Stretching zero-point energy of tetrachloroethylene

Consider the 5 bonds of tetrachloroethylene (SMILES ClC(Cl)=C(Cl)Cl), leaving out all other motion: 1, 2, 3 and 4 are C–Cl (1.728 Å, a = 1.77 Å⁻¹); 5 is C–C (1.352 Å, a = 1.86 Å⁻¹). With Δrᵢ a bond's extension and aᵢ its Morse parameter, let xᵢ = aᵢΔrᵢ ∈ ℝ, pᵢ = −i∂/∂xᵢ and yᵢ = 1 − exp(−xᵢ). Wilson's kinetic matrix and B3LYP/def2-SVP force constants, rounded and without couplings under 0.4%, give symmetric matrices g and f. In cm⁻¹, H = p·gp + y·fy, with

p·gp = 5.911(p₁² + p₂² + p₃² + p₄²) + 9.72p₅² − 3.796(p₁p₄ + p₂p₃) − 4.933(p₁p₅ + p₂p₅ + p₃p₅ + p₄p₅),
y·fy = 31060(y₁² + y₂² + y₃² + y₄²) + 66910y₅² + 720.9(y₁y₂ + y₃y₄) + 812.5(y₁y₃ + y₂y₄) + 7472(y₁y₄ + y₂y₃) + 5615(y₁y₅ + y₂y₅ + y₃y₅ + y₄y₅).

Bound its lowest eigenvalue E. All claims are about this model, not about experiment.

Bounds, including any figure marked "at least", are rounded outwards (lower ones down, upper ones up); within lower bounds, ε and d·η/2 are rounded up, while the full N is shrunk slightly. The percentages below come from the printed numbers.

Uncoupled, each bond would be a Morse oscillator with energy √(gᵢᵢfᵢᵢ) − gᵢᵢ/4, in all 4·427.003 + 804.022 = 2512.034. Since |2gᵢⱼpᵢpⱼ| ≤ ε(gᵢᵢpᵢ² + gⱼⱼpⱼ²) for ε = |gᵢⱼ|/√(gᵢᵢgⱼⱼ), and likewise for f, paying for the cross terms leaves the shares (0.352, 0.352, 0.352, 0.352, −0.304) of the gᵢᵢ and (0.791, 0.791, 0.791, 0.791, 0.752) of the fᵢᵢ. With a share that is negative, this way of separating the bonds gives no useful bound.

Completing a square with any vector field F(x) gives p·gp ≥ div F − F·g⁻¹F. Take F = N(y − η) for a matrix N with diagonal d, so that div F = Σdᵢ(1 − yᵢ), and put η = f⁻¹d/2. What remains is a quadratic form, and

E ≥ tr N − d·η/2 whenever f − Nᵀg⁻¹N ⪰ 0.

For N = diag(207.1, 207.1, 207.1, 207.1, 319.7) that matrix has the pivots 18500, 17600, 16700, 14600, 190, and E ≥ 1148.1 − 1.46. The choice N = √(gf) makes the matrix vanish. Its trace is half the sum of the harmonic frequencies 447.7, 739.1, 923.1, 924.6, 1658.4, which before their rounding is at least 2346.42. It has d = (394.72, 394.72, 394.72, 394.72, 767.56) and η = (0.00517, 0.00517, 0.00517, 0.00517, 0.00487), whose unrounded values give d·η/2 ≤ 5.95. A rounded version that passes the test exactly is N = [394.71, −21.21, −20.82, −67.21, −146.02; −21.21, 394.71, −67.21, −20.82, −146.02; −20.82, −67.21, 394.71, −21.21, −146.02; −67.21, −20.82, −21.21, 394.71, −146.02; −57.38, −57.38, −57.38, −57.38, 767.55], which gives 2340.44.

From above, take the product of exp(−bᵢ(1 − mᵢ)xᵢ + bᵢyᵢ), with b = (72.49, 72.49, 72.49, 72.49, 82.97) and means ⟨y⟩ = m = (0.00562, 0.00562, 0.00562, 0.00562, 0.00508). Its energy is 1253.35 (kinetic) + 1253.30 (variances) + 6.86 (m·fm). Ritz's method multiplies it by polynomials in y. Each distance below is to the best opposite bound, 2340.47 or 2340.98, relative to the anharmonic correction 5.95.

method | bound | distance | time
N diagonal | ≥ 1146.64 | 20100% | 40 ms
N on bonds that meet (17 entries) | ≥ 2278.6 | 1050% | 40 ms
N full (25 entries) | ≥ 2340.47 | 8.6% | 10 ms
degree 0 (1 function) | ≤ 2513.6 | 2910% | 40 ms
degree 2 (21 functions) | ≤ 2374.3 | 569% | 30 ms
degree 4 (126 functions) | ≤ 2349.0 | 143% | 40 ms
degree 6 (462 functions) | ≤ 2343.0 | 43% | 50 ms
degree 8 (1287 functions) | ≤ 2341.5 | 17% | 80 ms
degree 12 (6188 functions) | ≤ 2340.98 | 8.6% | 300 ms

So 2340.47 ≤ E ≤ 2340.98 for tetrachloroethylene, and the uncoupled value is too high by at least 170.

Forcing some entries of N to zero, and maximizing its trace again, shows what the 4 kinds of pair with the largest |NᵢⱼNⱼᵢ| are worth; the loss is the fall in the lower bound. Couplings are relative to the geometric mean of the diagonal, and the correlation of the y's is the Ritz state's.

pairs | bonds | in g | in f | correlation | loss
(1,5) (2,5) (3,5) (4,5) | C–Cl, C–C | −0.325 | 0.062 | −0.202 | 460
(1,4) (2,3) | C–Cl, C–Cl | −0.321 | 0.120 | −0.263 | 240
(1,2) (3,4) | C–Cl, C–Cl | 0 | 0.012 | −0.037 | 62
(1,3) (2,4) | C–Cl, C–Cl | 0 | 0.013 | −0.038 | 60

Gaps and ratios use the printed bounds unless stated. Intermediate decimals and uncertified values are each rounded from full precision. The final lower bound is that of the full N, kept to eight decimals. The rounded N that is printed proves less.